Two bosons in a box with a barrier, in one dimension

Two bosons (ħ = m = 1) move in the continuum between hard walls at x = ±6, in the potential v(x) = χ[0.75, 1.25], where χ is 1 on its interval and 0 elsewhere. They have the softened dipolar repulsion w(r) = 2/(r² + 1)^(3/2). E is the lowest level, and E′ the second level.

Bounds, including those on w, one-particle levels and Onsager's cost, are rounded outwards (lower ones down, upper ones up). Tabulated gaps come from the printed numbers.

The lowest one-particle levels are:
orbital | free wavenumber | energy to first order in v | certified at least
1 | (1/12)π | 0.0343 + 0.0776 | 0.0767
2 | (1/6)π | 0.1371 + 0.0211 | 0.1583
3 | (1/4)π | 0.3084 + 0.0417 | 0.3444
4 | (1/3)π | 0.5483 + 0.0616 | 0.6124
Dropping w gives E ≥ 2 × 0.0767 = 0.1534, and w ≥ w(12) ≥ 0.001 raises that to 0.1544.

Onsager: w is positive definite, so the two particles with countercharges 0.3 and 0.2 at −2.5 and 3.25 have energy ≥ 0, self-terms included. In place of their repulsion, v gains 0.3w(|x + 2.5|) + 0.2w(|x − 3.25|), at a cost of ½(2 + 0.3² + 0.2²)w(0) + 0.06w(5.75) ≤ 2.131. The new levels give E ≥ 2 × 0.264 − 2.131 = −1.603, worse than dropping w.

A preliminary trial state gives E ≤ 0.27. Bazley's inequality w ≥ P[P(w + c)⁻¹P]⁻¹P − c holds for any projection P and shift c > 0. If P keeps the orbital products with energy under the cutoff 0.27 + c, all others stay at or above 0.27, and a finite matrix gives the bound. For the orbitals (1,1) alone, ⟨w⟩ ≈ 0.546 would become 1/9.180 − 0.02 ≈ 0.089 at c = 0.02. The cutoff 0.29 keeps (1,1) and (1,2), where 1/(w + 0.02) ≈ [[9.180, −6.648], [−6.648, 16.377]]. From unrounded entries and orbital energies, H becomes [[0.288, 0.063], [0.063, 0.302]], which gives 0.231. The final trial state's main configurations in the first eight orbitals have these uncertified weights.
orbitals | energy | in that matrix's lowest state | in the final trial state
(1,2) | 0.0767 + 0.1583 = 0.2350 | 0.4452 | 0.4566
(1,1) | 2 × 0.0767 = 0.1534 | 0.5548 | 0.3223
(2,2) | 2 × 0.1583 = 0.3166 | left out | 0.1683
(1,3) | 0.0767 + 0.3444 = 0.4211 | left out | 0.0454
(3,3) | 2 × 0.3444 = 0.6888 | left out | 0.0029
(2,3) | 0.1583 + 0.3444 = 0.5027 | left out | 0.0023
(2,4) | 0.1583 + 0.6124 = 0.7707 | left out | 0.0013
all others | – | under 0.0005 | 0.0009

Rayleigh–Ritz gives upper bounds, and gaps are relative to w's effect, 0.108.
c | cutoff | states | lower | upper | gap | time
0.02 | 0.29 | 2 | 0.23 | 0.45 | 204% | 60 ms
0.3 | 0.57 | 5 | 0.2593 | 0.2653 | 5.6% | 70 ms
1 | 1.27 | 13 | 0.26104 | 0.26140 | 0.33% | 60 ms
3 | 3.27 | 35 | 0.261165 | 0.261196 | 0.029% | 60 ms
10 | 10.27 | 115 | 0.2611701 | 0.2611770 | 0.0064% | 80 ms
At the fixed cutoff 3.27, c = 0.15 gives 0.261033, c = 1.5 gives 0.261147, c = 3 gives 0.261165 and c = 3.3 gives only the omitted states' 3.27 − 3.3 = −0.03. Altogether 0.2611701 ≤ E ≤ 0.2611770. Even without w, the enclosures of the orbital energies would leave a gap of 8.4×10⁻⁶.

The same method encloses the other states.
state | bound without w | main orbitals and weight | lower | upper | minus E
second level | 0.2350 | (2,3), 31% | 0.490835 | 0.490852 | [0.2296580, 0.2296819]
third level | 0.3166 | (2,3), 25% | 0.552216 | 0.552228 | [0.2910390, 0.2910579]

Other repulsions give:
w | E | E′ − E
0.2/(r² + 1)^(3/2) | [0.19661, 0.19663] | [0.07472, 0.07475]
0.5/(r² + 1)^(3/2) | [0.22576, 0.22578] | [0.10539, 0.10542]
1/(r² + 1)^(3/2) | [0.24390, 0.24392] | [0.16747, 0.16751]
3/(r² + 1)^(3/2) | [0.27294, 0.27296] | [0.25252, 0.25256]